The spatial extent of chlorobenzene from energy bounds alone

Chlorobenzene, C₆H₅Cl, is the planar ring C(Cl)–CH–CH–CH–CH–CH, numbered 1 to 6 in that order, with Cl7 on C1. The ring atoms lie on a circle in the yz plane, with z pointing from its centre to C1 and numbers increasing from +z towards +y, and outside bonds are radial. Its bonds, and their symmetric copies, are C1–C2 = 1.40, C2–C3 = 1.40, C3–C4 = 1.40, C1–Cl7 = 1.75 and C–H = 1.09 Å. Ĥ is the Coulomb Hamiltonian of 8 π electrons (50 more are frozen) in 7 orbitals: π₁² π₂² π₃² π₄² of Hartree–Fock (RHF) in cc-pVDZ, and the 3 virtual π combinations closest to the STO-3G space. Its rounded integrals define a finite-basis problem, not the continuum one. Energies are in mEh, with totals counted from E(RHF) = −689.641 Eh. The Fock levels are π₁ −540 (26% each on C1 and Cl7), π₂ −467 (58% on Cl7), π₃ −349, π₄ −335 (29% on C4), π₅ 219, π₆ 224 and π₇ 445. Percentages are uncertified weights of orbitals on atoms and, below, of vectors in excitations i → a of the RHF determinant (only the largest are listed).

ψ is the lowest of 260 ¹A₁ states (in C₂v), and A is the spatial extent, Σr² over the 8 active electrons, about the centre of nuclear charge (in a₀²). Operators are projected on these states. Enclose ⟨A⟩ in ψ from the concavity of the lowest energy of Ĥ + λA, using a sharp floor under the second level and these trial states, found anew at each λ in fixed orbitals: configuration interaction truncated by excitation rank. Bounds are rounded outwards. Widths are taken from the printed bounds; other table entries, intermediate steps and diagnostics use unrounded values.

As exceptions, the worked example's bounds on ⟨A⟩, its δ, each λ* and ratios quoted in the text come from the printed numbers. The Ritz bound U is rounded up, and Temple's L down.

Shell by shell, RHF gives 2×12.800 (π₁) + 2×20.165 (π₂) + 2×13.662 (π₃) + 2×15.348 (π₄) ≈ 123.95. A's spectrum lies between A₋ = 76.6 and A₊ = 158. With ψ as a trial state, the lowest ¹A₁ level of Ĥ + λ(A − 124) obeys E₀(λ) ≤ E₀(0) + λ(⟨A⟩ − 124). So ⟨A⟩ is enclosed by a Ritz bound U ≥ E₀(0) and Temple's L = E − σ²/(β − E) ≤ E₀(±λ), where E and σ are a trial state's mean energy and spread. β is the second level (at λ = 0, 18% π₂ → π₅) rounded down, and is proved by an untimed Cholesky factorization after lifting the lowest state. λ is in mEh per a₀².

CISDT (134 functions) has U = −64.0. At λ = 10, L = −79.21 − 64.067²/(240 + 79.21) ≈ −92.1, so ⟨A⟩ ≥ 124 + (−92.1 + 64.0)/10 ≈ 121.1. At λ = −10, L = −74.94 − 62.260²/(282 + 74.94) ≈ −85.8, so ⟨A⟩ ≤ 124 + (−64.0 + 85.8)/10 ≈ 126.2.
λ | E | σ | β | L | ⟨A⟩
−50 | −371.9 | 38.6 | −125 | −378.0 | ≤ 130.3
−20 | −110.3 | 51.1 | 215 | −118.4 | ≤ 126.8
−10 | −74.9 | 62.3 | 282 | −85.8 | ≤ 126.2
−5 | −66.4 | 65.7 | 301 | −78.2 | ≤ 126.9
−2 | −64.3 | 66.9 | 306 | −76.4 | ≤ 130.2
0 | −64.1 | 67.2 | 306 | −76.4 | –
2 | −65.0 | 67.3 | 299 | −77.4 | ≥ 117.3
5 | −68.2 | 66.7 | 282 | −81.0 | ≥ 120.6
10 | −79.2 | 64.1 | 240 | −92.1 | ≥ 121.1
20 | −125.0 | 55.2 | 104 | −138.4 | ≥ 120.2
50 | −589.9 | 76.7 | −435 | −627.9 | ≥ 112.7

Summed over excited states, the uncertified curvature −E₀″(0) is χ = 2×5.41²/420 (62% π₃ → π₆) + 2×4.50²/502 (64% π₂ → π₅) + 2×2.01²/558 (58% π₁ → π₅) + … ≈ 0.249. If the uncertainty δ = U − L(0) = 12.4 and χ stayed constant, ±λ would give a width of 2δ/λ + χλ, which is least, 5.0, at λ* = √(24.8/0.249) ≈ 10. Of the actual 5.1, rounding aside, about 51% comes from curvature, 37% from the errors of L and the rest from the error of U.

For each trial space, trying round λ in a range set by λ*, the excitation gap and A's spread, and with the width in units of 0.136, the distance from RHF's 123.950 to the uncertified true 123.814:
trial | dimension | ms each | δ | λ* | best λ tried | lower | upper | width
RHF | 1 | <0.1 | 170 | 37 | 10, −20 | 99 | 144 | 330
CISD | 51 | 0.6 | 15 | 11 | ±10 | 120.4 | 126.8 | 47
CISDT | 134 | 1 | 12 | 10 | ±10 | 121.1 | 126.2 | 38
CISDTQ | 222 | 3 | 0.21 | 1.3 | ±1 | 123.47 | 124.15 | 5.0
CISDTQ5 | 253 | 4 | 0.21 | 1.3 | ±1 | 123.48 | 124.15 | 4.9

From CISDT to CISDTQ5, δ shrinks 57-fold and the width 7.6-fold. Every interval contains the RHF value, 123.95004, so the direction of the correlation shift is not decided. Of the uncertified shift, −0.136, changes of occupation (chiefly π₃ −0.078, π₄ −0.071, π₅ +0.080, π₆ +0.079 and π₇ +0.033) supply −0.413. The other 0.277 is off-diagonal, A_pq times the density matrix, with its largest terms from π₁–π₄ (2×7.04×0.0121 ≈ 0.17) and π₁–π₂ (2×2.28×0.0133 ≈ 0.061).